Classical Heisenberg spins on the fcc lattice, with J₁, J₄ and J₅

The infinite fcc lattice consists of the integer points (x, y, z) with x + y + z even, with metric R² = x² + y² + z². Each site has a classical unit vector S in three dimensions, and H = Σ J Sᵢ·Sⱼ, counting each pair once, with couplings labelled by symmetry class.

class | R² | example | pairs per site
1 | 2 | (0,0,0) to (1,1,0) | 6
4 | 8 | (0,0,0) to (2,2,0) | 6
5 | 10 | (0,0,0) to (3,1,0) | 12

Bound the ground-state energy per site, E₀, for (J₁, J₄, J₅) = (−6, −1, 1), (−12, −7, 5), (12, 2, 1) and (−6, 2, 3).

Decimal bounds are rounded outwards (lower ones down, upper ones up). The field that saturates the spins is rounded up, and gaps come from the printed bounds.

The Luttinger–Tisza method relaxes |S| = 1 on every site to ⟨|S|²⟩ = 1 on average. The energy is then a quadratic form in Fourier modes, so E₀ ≥ min λ(k), where λ is Λ = ½ Σ J e^(ik·r), summed over the separations r. Here k·r = ux + vy + wz.
Λ = 2J₁(cos u cos v + cos u cos w + cos v cos w) + 2J₄(cos 2u cos 2v + cos 2u cos 2w + cos 2v cos 2w) + 2J₅(cos 3u cos v + cos 3u cos w + cos u cos 3v + cos u cos 3w + cos 3v cos w + cos v cos 3w)

Symmetric points of the zone give:
k₁ = (0°, 0°, 0°): 6J₁ + 6J₄ + 12J₅
k₂ = (180°, 0°, 0°): 6J₄ − 2J₁ − 4J₅
k₃ = (180°, 90°, 0°): −2J₁ − 2J₄ − 4J₅
k₄ = (90°, 90°, 90°): 6J₄

For (−6, −1, 1), in terms of each class's mean C = ⟨Sᵢ·Sⱼ⟩, the energy per site is E = −36C₁ − 6C₄ + 12C₅ ≥ −54. A squared sum of the spins a, b, c, … of a cluster is never negative, and averaging it over the cluster's symmetry images constrains these means. Brackets give the classes of its pairs. Elaborate squares can do better than simple ones, but are listed only where they match the best bound from λ.
On the straight row a (0,0,0), b (1,1,0), c (2,2,0) [ab, bc in class 1; ac in 4], ⟨|2b − a − c|²⟩ = 6 − 8C₁ + 2C₄, so L₁ = 3 − 4C₁ + C₄ ≥ 0.
On the rectangle a (1,−1,0), b (2,0,0), c (−1,1,0), d (0,2,0) [ab, cd in 1; ac, bd in 4; ad, bc in 5], ⟨|b + c − a − d|²⟩ = 4 − 4C₁ − 4C₄ + 4C₅, so L₂ = 1 − C₁ − C₄ + C₅ ≥ 0. So E + 30 = 6L₁ + 12L₂ ≥ 0.
In floating point, λ = −30, 2, 10, −6 at the symmetric points. The least found is −30, at k₁.
Collinear spins at azimuth k·r on the site at r, with k = (0°, 0°, 0°), all at polar angle 90° (as whenever none is given), have C = (1, 1, 1) and E = −30. So E₀ = −30. Relative to the size of the upper bound, the gaps were 80% (bonds) and 0 (squares).

For (−12, −7, 5), E = −72C₁ − 42C₄ + 60C₅ ≥ −174.
On the sites of L₁, L₃ = ⟨|a − b + c|²⟩ = 3 − 4C₁ + 2C₄ ≥ 0.
On a (0,0,0), b (1,1,0), c (3,1,0), d (0,2,0) [ab, bd in 1; ad, bc in a further class 2, with R² = 4; ac, cd in 5], ⟨|a − b + c + d|²⟩ = 4 − 4C₁ + 4C₅, so L₄ = 1 − C₁ + C₅ ≥ 0. So E + 69 = 48L₂ + 3L₃ + 12L₄ ≥ 0.
Here λ = −54, −38, 18, −42 at the symmetric points. A numerical search suggests the line k = (q, q, q). Along it, with t = cos 2q, λ = 18t² − 6t − 66, which is least at t = 1/6, where it is −133/2. The least found is −133/2, at k = (40.2°, 40.2°, 40.2°). A grid of N steps along each reciprocal period misses at most B(2π/N)²/8, where B sums bounds on Λ's second derivatives in those phases. With B = 810, the grids N = 8, 64, 8192 (refined only where needed, in interval arithmetic) have the least λ = −66, −66.4855, −66.5000, and so prove E₀ ≥ −128.5, −67.47, −66.5001, in 0.3 s.
Coplanar spins with k = (40.2°, 40.2°, 40.2°) have C = (0.583384, 0.027812, −0.388804) and E ≤ −66.4999. So −66.5001 ≤ E₀ ≤ −66.4999. The gaps were 162% (bonds), 3.8% (squares) and 0.00030% (Luttinger–Tisza, all from the grid and rounding). The lower bound used only ⟨|S|²⟩ = 1, so it holds for every mode. The uniform mode has eigenvalue −54, so at magnetization M, E ≥ −66.5001 + 12.5001M², and a field h ≥ 25.01, which adds −hM, saturates the spins.

For (12, 2, 1), E = 72C₁ + 12C₄ + 12C₅ ≥ −96.
On the regular tetrahedron a (0,0,0), b (1,1,0), c (1,0,1), d (0,1,1) [all pairs in class 1], ⟨|a + b + c + d|²⟩ = 4 + 12C₁, so L₅ = 1 + 3C₁ ≥ 0.
On a (−1,−1,0), b (2,0,0), c (1,1,0), d (0,2,0) [bc, cd in 1; ac, bd in 4; ab, ad in 5], ⟨|a + b + c + d|²⟩ = 4 + 4C₁ + 4C₄ + 4C₅, so L₆ = 1 + C₁ + C₄ + C₅ ≥ 0. So E + 32 = 20L₅ + 12L₆ ≥ 0.
Here λ = 96, −16, −32, 12 at the symmetric points. The least found is −32, at k₃.
Coplanar spins with k = (180°, 90°, 0°) have C = (−1/3, −1/3, −1/3) and E = −32. So E₀ = −32. The gaps were 200% (bonds) and 0 (squares).

For (−6, 2, 3), E = −36C₁ + 12C₄ + 36C₅ ≥ −84.
On a (0,0,0), b (2,0,0), c (1,1,0), d (3,1,0), e (0,2,0), f (1,3,0) [ac, bc, bd, ce, ef in 1; ab, ae, cd, cf in 2; be, df in 4; ad, af, bf, de in 5], ⟨|2a + b − 2c + d + e + f|²⟩ = 12 − 12C₁ + 4C₄ + 12C₅, so L₇ = 3 − 3C₁ + C₄ + 3C₅ ≥ 0. So E + 36 = 12L₇ ≥ 0.
Here λ = 12, 12, −4, 12 at the symmetric points. The least found is −36, at k = (45°, 45°, 45°).
Coplanar spins with k = (45°, 45°, 45°) have C = (1/2, 0, −1/2) and E = −36. So E₀ = −36. The gaps were 133% (bonds) and 0 (squares).